7 repelling beads joined by 11 springs

Classical beads a to g move in three dimensions. Each of the springs ab, ac, ag, bc, bf, bg, cd, cf, de, ef, fg has the energy r²/2, and each of the 21 pairs of beads adds 1/r, r being their distance. Springs can cross. Enclose the lowest energy E₀.

Bounds are rounded outwards (lower ones down, upper ones up), the best c down, and energies in other dimensions up. Gaps come from the printed bounds.

For any w > 0, 1/r ≥ m(w) − wr²/2 with m = (3/2)w^(1/3), and equality at w = 1/r³. Giving each pair a weight w leaves Σ m(w) plus a quadratic form in the positions, with the matrix Ω = L − L(w), where L is the springs' graph Laplacian and L(w) that of the weights. So Ω ⪰ 0 proves E₀ ≥ Σ m(w).

Equal weights. The degrees are 3, 4, 4, 2, 2, 4, 3, and det(λ − L) = λ(λ³ − 10λ² + 29λ − 21)(λ³ − 12λ² + 45λ − 53). Its lowest nonzero root, 1.08777, must cover the eigenvalue 7w of L(w), so w = 0.1553 (rounded down) and E₀ ≥ 16.93.

Paths. There are 11, 8, 2 pairs at graph distances D = 1, 2, 3. Try w = c/D³. By Cauchy–Schwarz a pair's r² is at most D times the sum of r² along a shortest path, so it loads each spring there by c/D², shared equally among such paths. The loads, divided by c, are
cd ef: 1 + 3/4 + 1/9 = 1.8611
ac fg: 1 + (5/3)/4 + (3/4)/9 = 1.5
cf: 1 + (5/3)/4 + (1/2)/9 = 1.4722
bc bf: 1 + (4/3)/4 + (1/4)/9 = 1.3611
de: 1 + 1/4 + (1/2)/9 = 1.3056
ag: 1 + (2/3)/4 + (1/2)/9 = 1.2222
ab bg: 1 + (1/3)/4 + (1/4)/9 = 1.1111
Loads up to 1 keep Ω ⪰ 0, so c ≈ 0.5373. The unrounded c gives m ≈ 1.2195, 0.6097, 0.4065 and E₀ ≥ 19.10. Testing Ω directly allows c = 0.6495, for 20.35.

Free weights. E is convex in the Gram matrix of the beads, so its minimum in 6 dimensions is easy to find, and its unrounded distances give the best w, here rounded down.
pairs | D | r | w | m
ab bg | 1 | 0.980 | 1.06 | 1.5294
ac fg | 1 | 1.232 | 0.534 | 1.2169
ag | 1 | 1.124 | 0.704 | 1.3344
bc bf | 1 | 1.078 | 0.798 | 1.3913
cd ef | 1 | 1.306 | 0.448 | 1.1478
cf | 1 | 1.129 | 0.694 | 1.3280
de | 1 | 1.121 | 0.709 | 1.3375
ad eg | 2 | 2.517 | 0.0627 | 0.5959
af cg | 2 | 1.670 | 0.214 | 0.8972
bd be | 2 | 2.242 | 0.0887 | 0.6690
ce df | 2 | 1.724 | 0.195 | 0.8698
ae dg | 3 | 2.756 | 0.0477 | 0.5440
Ω has the diagonal 0.378, 0.107, 1.117, 0.449, 0.449, 1.117, 0.378, and exact elimination finds only the positive pivots 0.378, 0.1, 0.373, 0.006, 0.02, 0.006. So E₀ ≥ 21.722. Weights of 14 digits (<0.01 s) give 21.732797, and with the best of 150 descents in 3D,
21.732797 ≤ E₀ ≤ 21.732798.

Relative to the upper bound, the gap is 22% with equal weights, 12% with paths, 6.4% with the best c and under 0.0001% with free weights. The relaxed optimum spans 3 dimensions (numerically), with Σx² = 6.91, 1.90, 0.328 along its principal axes. The best energies found in 1D (25.0377) and in 2D (21.8814) obey the same bound.